A one-dimensional cluster ABCD with contact forces

The real line holds one particle A of mass 2, one particle B of mass 4, one particle C of mass 1 and one particle D of mass 1. H = Σpᵢ²/2mᵢ + Σgᵢⱼδ(xᵢ − xⱼ) over six pairs (ħ = 1), where g(AB) = −4, g(AC) = −3, g(AD) = −2, g(BC) = 1, g(BD) = 0 and g(CD) = −1. Is ABCD stable, and where is the bottom E of its spectrum?

Decimal bounds, including those on the margin of stability, are rounded outwards (lower ones down, upper ones up). Percentages come from the printed bounds.

A pair of reduced mass μ has the cusp exp(−κ|x|), with κ = −μg: κ(AB) = 4 × 4/3 = 16/3, κ(AC) = 3 × 2/3 = 2, κ(AD) = 2 × 2/3 = 4/3, κ(BC) = −1 × 4/5 = −4/5, κ(BD) = 0 × 4/5 = 0 and κ(CD) = 1 × 1/2 = 1/2. So AB is bound at −½ × 16/3 × 4 = −32/3, AC is bound at −½ × 2 × 3 = −3, AD is bound at −½ × 4/3 × 2 = −4/3 and CD is bound at −½ × 1/2 × 1 = −1/4.

Hall–Post: the internal kinetic energy is the sum of the pairs' relative ones with weights (mᵢ + mⱼ)/8, and each weight divides that pair's energy. Dropping the BC repulsion leaves E ≥ −(32/3)/(3/4) − 3/(3/8) − (4/3)/(3/8) − (1/4)/(1/4) = −241/9 ≥ −26.7778.

Barta: E is at least the least Hψ/ψ of any positive ψ. The product ψ of the six cusps cancels every δ, and decays in each gap at the rate a = Σκ of the pairs spanning it. With vᵢ = −∂ᵢ ln ψ/mᵢ, the twelve orderings up to reflection have
ordering | a | v | Hψ/ψ = −Σ½mv² | probability, rounded to sum to 1
ABCD | 26/3, 38/15, 11/6 | −13/3, 23/15, 7/10, 11/6 | −4573/180 | 0.0819
ABDC | 26/3, 38/15, 17/10 | −13/3, 23/15, 5/6, 17/10 | −4549/180 | 0.0883
ACBD | 26/3, 191/30, 11/6 | −13/3, 23/10, 17/15, 11/6 | −4621/180 | 0.0326
ACDB | 26/3, 191/30, 68/15 | −13/3, 23/10, 11/6, 17/15 | −4621/180 | 0.0132
ADBC | 26/3, 47/6, 17/10 | −13/3, 5/6, 23/15, 17/10 | −4549/180 | 0.0286
ADCB | 26/3, 47/6, 68/15 | −13/3, 5/6, 33/10, 17/15 | −977/36 | 0.0107
BACD | 68/15, 38/15, 11/6 | −17/15, 1, 7/10, 11/6 | −989/180 | 0.1566
BADC | 68/15, 38/15, 17/10 | −17/15, 1, 5/6, 17/10 | −193/36 | 0.1689
BCAD | 68/15, 47/6, 11/6 | −17/15, −33/10, 3, 11/6 | −673/36 | 0.0507
BDAC | 68/15, 191/30, 17/10 | −17/15, −11/6, 7/3, 17/10 | −401/36 | 0.0672
CABD | 17/10, 191/30, 11/6 | −17/10, −7/3, 17/15, 11/6 | −401/36 | 0.1662
CBAD | 17/10, 47/6, 11/6 | −17/10, −23/15, 3, 11/6 | −3029/180 | 0.1351
The least value, in ADCB, proves E ≥ −977/36 ≥ −27.1389. The probabilities go as 1/Πa, and averaging with their unrounded values gives E ≤ −14.0881.

The v need not be a gradient. Squaring ∂ᵢ + mᵢvᵢ proves E ≥ −max Σ½mv² whenever the separation speeds of two neighbours, before and after their exchange, add up to at least −2g: 8 for AB, 6 for AC, 4 for AD, −2 for BC, 0 for BD and 2 for CD. The optimum rounds to this, with v reversed and negated in mirror images.
ordering | v | Σ½mv²
ABCD | −3.39, 1.09, 0.7, 1.73 | 15.60975
ABDC | −3.39, 1, 0.89, 1.86 | 15.61795
ACBD | −3.3, 2.32, 0.71, 1.41 | 15.58345
ACDB | −3.38, 1.6, 1.6, 0.9 | 15.6044
ADBC | −3.42, 1.02, 1.13, 1.29 | 15.60245
ADCB | −3.2, 0.84, 2.84, 0.68 | 15.5504
BACD | −1.95, 1.57, 1.98, 2.67 | 15.59455
BADC | −1.94, 1.67, 1.54, 2.85 | 15.56315
BCAD | −1, −3.19, 2.4, 2.36 | 15.63285
BDAC | −1.4, −1.96, 2.17, 3.19 | 15.63775
CABD | −2.79, −2.41, 1.41, 1.97 | 15.6168
CBAD | −1.68, −1.49, 2.69, 2.25 | 15.61875
In CABD, for instance, CA has 0.38 + 5.62 = 6 with ACBD, AB has 3.82 + 4.18 = 8 with CBAD and BD has 0.56 − 0.56 = 0 with CADB. Hence E ≥ −15.63775.

For an upper bound, let the rate in a gap depend freely on the two groups that it separates: a = 7.6 for A–BCD, 5.9 for B–ACD, 2.2 for C–ABD, 2.1 for D–ABC, 3.3 for AB–CD, 6.9 for AC–BD and 7.7 for AD–BC.
ordering | probability, rounded to sum to 1 | v | Σ½mv² | contacts Σga
ABCD | 0.1004 | −3.8, 1.075, 1.2, 2.1 | 19.68 | −30.4 + 3.3 − 2.1 = −29.2
ABDC | 0.0959 | −3.8, 1.075, 1.1, 2.2 | 19.78 | −30.4 − 2.2 = −32.6
ACBD | 0.0480 | −3.8, 0.7, 1.2, 2.1 | 19.77 | −22.8 + 6.9 = −15.9
ACDB | 0.0171 | −3.8, 0.7, 1, 1.475 | 19.54 | −22.8 − 6.9 = −29.7
ADBC | 0.0411 | −3.8, −0.1, 1.375, 2.2 | 20.65 | −15.2 + 2.2 = −13
ADCB | 0.0153 | −3.8, −0.1, 1.8, 1.475 | 20.42 | −15.2 − 7.7 + 5.9 = −17
BACD | 0.1294 | −1.475, 1.3, 1.2, 2.1 | 8.966 | −23.6 − 9.9 − 2.1 = −35.6
BADC | 0.1235 | −1.475, 1.3, 1.1, 2.2 | 9.066 | −23.6 − 6.6 − 2.2 = −32.4
BCAD | 0.0555 | −1.475, −1.8, 2.8, 2.1 | 16.02 | 5.9 − 23.1 − 4.2 = −21.4
BDAC | 0.0591 | −1.475, −1, 2.35, 2.2 | 12.79 | −13.8 − 6.6 = −20.4
CABD | 0.1660 | −2.2, −2.35, 1.2, 2.1 | 13.03 | −6.6 − 27.6 = −34.2
CBAD | 0.1487 | −2.2, −1.375, 2.8, 2.1 | 16.25 | 2.2 − 30.8 − 4.2 = −32.8
The unrounded entries give E ≤ −14.8593, and sums of 3, 8 and 24 such functions give −14.9704, −15.0715 and −15.1219 (1.2 s).

Against E ≤ −15.1219, relative gaps are 77% for Hall–Post, 79% for Barta and 3.2% for the unrounded v, whose bound is −15.6067 (30 ms). Dropping the BC repulsion lowers that to −17.071. Uncertified, the optimum's multipliers (and the trial state) give probability 0.153 (0.167) to CABD, 0.153 (0.156) to CBAD and 0.099 (0.118) to BACD, the trial state's three likeliest orderings, while ⟨δ⟩ is 5.31 (5.32) for AB, 2.12 (1.93) for AC, 1.81 (1.70) for AD, 1.20 (1.40) for BC, 1.37 (1.46) for BD and 1.19 (1.19) for CD.

The same bound on the fragments gives thresholds of at least −12.9541 for D + ABC, at least −12.3196 for C + ABD, −131/12 for AB + CD, at least −5.4678 for B + ACD, −3 for AC + BD, −4/3 for AD + BC and at least −0.2501 for A + BCD. So ABCD is stable, by at least 2.1678, or about 14% of |E|.